Density-matrix conditions for 6-vinylfulvene in the Pariser–Parr–Pople model

The molecule is C₈H₈, with the SMILES C=CC=C1C=CC=C1. Its eight carbons, numbered in that order, have one π orbital each, and the eight bonds are 1–2–…–8 and 4–8. The Hamiltonian is H = −Σ tᵢⱼhᵢⱼ + U Σ nᵢ↑nᵢ↓ + Σ Vᵢⱼ(nᵢ − 1)(nⱼ − 1), where hᵢⱼ = Σσ (c†ᵢσ cⱼσ + h.c.) hops along a bond. The hopping tᵢⱼ is 2.2 eV on 2–3, 4–5, 4–8 and 6–7, and 2.6 eV on the other bonds, with U = 8 eV. The geometry is idealized as flat, with bonds of 1.4 Å, regular rings, radial bonds from the rings and 120° angles in the chains; 1–2–3–4 and 2–3–4–8 are trans. The last sum has each pair of atoms once. At r Å apart, Vᵢⱼ is the screened form U/(2√(1 + 0.6117r²)) rounded to 0.01 eV, which at the shortest distances gives 2.70 eV at 1.40 Å, 1.97 eV at 2.265 Å and 1.87 eV at 2.42 Å.

We bound E₀, the lowest energy of this finite lattice model with eight π electrons and any spin, by minimizing ⟨H⟩ under conditions that every two-electron density matrix obeys. The dual solutions are verified in interval arithmetic.

Bounds are rounded outwards (lower ones down, upper ones up). Gaps, gains and their percentages come from the printed numbers.

The Hückel levels are −5.143, −3.560, −1.875, −1.723, 0.628, 3.049, 3.923 and 4.701 eV, so eight free electrons close a shell below a gap of 2.351 eV. The best determinant found, which breaks spin symmetry with |n↑ − n↓| up to 0.48, gives E₀ ≤ −13.650 eV and a Lanczos vector of spin 0 over 4900 determinants gives E₀ ≤ −15.596 eV, a correlation energy of 1.946 eV.

Averaged over spin rotations, the one- and two-electron density matrices have 1108 distinct entries, which fix ⟨H⟩ and are tied by ⟨Σnᵢ⟩ = 8 and ⟨c†c(Σnᵢ − 8)⟩ = 0. Condition D asks for ⟨A†A⟩ ≥ 0 for every combination A of products cc, which gives blocks of 36 singlet and 28 triplet pairs. Alone, it lets all 28 electron pairs take the ground state of two electrons with the one-body terms divided by 7, after the products of charges are expanded. That energy is at least −3.5183 eV for a singlet and −3.5140 eV for a triplet, so E₀ ≥ 51.75 + 28×(−3.5183) = −46.7624 eV. This puts 4.83 electrons in one orbital.

Q does the same for c†c†, and G for c†c less a constant, with 64 charge and 64 spin operators. T1 and T2 ask for ⟨A†A + AA†⟩ ≥ 0 with A made of ccc or of c†cc, in which three-electron terms cancel. Here their terms lie on at most two atoms or on one of the 9 connected triples.

conditions | largest block | seconds | E₀ ≥ | gap/correlation energy
DQ | 36 | 1.2 | −17.281 | 87%
DG | 64 | 3.0 | −15.906 | 16%
DQG | 64 | 3.2 | −15.823 | 12%
DQG + T1 | 74 | 4.2 | −15.716 | 6.2%
DQG + T2 terms within a bond | 64 | 3.4 | −15.823 | 12%
DQG + T2 terms on any two atoms | 176 | 6.0 | −15.730 | 6.9%
DQG + T1 + T2 | 230 | 13 | −15.656 | 3.1%

The optima found violate the missing conditions by these lowest eigenvalues, for A with a unit vector of coefficients over distinct products of spin orbitals.

optimum | Q (singlet, triplet) | G (charge, spin) | T1 (spin ½, 3/2) | T2 (spin ½, 3/2)
D | −2.9, −2.9 | −12, −14 | −2.8, −1.0 | −7.8, −7.6
DQ | imposed | −0.38, −0.25 | −0.082, −0.030 | −0.33, −0.17
DG | −0.037, −0.0065 | imposed | −0.021, −0.0043 | −0.029, −0.013
DQG | imposed | imposed | −0.0077, −0.0037 | −0.012, −0.011
DQG + T1 | imposed | imposed | imposed | −0.0078, −0.0082

A most violated T2 operator at the DQG optimum has 24%, 71% and 5% of its weight on one, two and three atoms. Of the 0.167 eV that T1 and T2 gain together, T1 alone brings 64% and T2 within bonds 0%. Taking one block out of DQG lowers its unrounded bound (in eV) by 0.748 for G's charge block, 0.348 for G's spin block, 0.090 for D's singlets, 0.074 for Q's singlets and 0.007 for D's triplets, and by under 0.001 for Q's triplets. Some of the uncertified optimal moments compare with the trial state's as follows.

moment | DQ | DQG | all five | trial state
⟨n₁⟩ | 0.975 | 0.977 | 0.980 | 0.982
⟨n₂⟩ | 0.991 | 0.992 | 0.994 | 0.995
⟨n₃⟩ | 0.941 | 0.937 | 0.941 | 0.940
⟨n₄⟩ | 0.986 | 0.988 | 0.988 | 0.986
⟨n₅⟩ | 1.038 | 1.038 | 1.036 | 1.036
⟨n₁↑n₁↓⟩ | 0.108 | 0.121 | 0.126 | 0.128
⟨n₂↑n₂↓⟩ | 0.124 | 0.150 | 0.155 | 0.155
⟨n₃↑n₃↓⟩ | 0.084 | 0.119 | 0.130 | 0.132
⟨n₄↑n₄↓⟩ | 0.107 | 0.152 | 0.163 | 0.166
⟨n₅↑n₅↓⟩ | 0.136 | 0.170 | 0.175 | 0.178
⟨h₁₂⟩ | 1.693 | 1.620 | 1.646 | 1.661
⟨h₂₃⟩ | 0.727 | 0.777 | 0.738 | 0.716
⟨h₃₄⟩ | 1.493 | 1.430 | 1.480 | 1.506
⟨h₄₅⟩ | 0.672 | 0.701 | 0.670 | 0.646
⟨h₄₈⟩ | 0.683 | 0.699 | 0.670 | 0.646
⟨S₁·S₂⟩ | −0.589 | −0.461 | −0.465 | −0.471
⟨S₂·S₃⟩ | −0.154 | −0.129 | −0.105 | −0.093
⟨S₃·S₄⟩ | −0.573 | −0.354 | −0.368 | −0.374
⟨S₄·S₅⟩ | −0.150 | −0.101 | −0.078 | −0.063
natural occupation 3 | 1.921 | 1.849 | 1.868 | 1.885
natural occupation 4 | 1.920 | 1.837 | 1.846 | 1.857
natural occupation 5 | 0.080 | 0.216 | 0.195 | 0.170
natural occupation 6 | 0.079 | 0.096 | 0.092 | 0.092

As the electron number N varies, the first three rungs give these lower bounds.

N | best determinant | trial spin | E₀ ≤ | DQ | DG | DQG | last gap/correlation energy
6 | −14.371 | 1 | −15.350 | −17.158 | −15.961 | −15.793 | 45%
7 | −15.194 | 1/2 | −16.620 | −18.586 | −17.405 | −17.165 | 38%
8 | −13.650 | 0 | −15.596 | −17.281 | −15.906 | −15.823 | 12%
9 | −8.348 | 1/2 | −9.647 | −11.405 | −10.481 | −10.082 | 33%
10 | 0.151 | 0 | −1.119 | −2.457 | −2.022 | −1.285 | 13%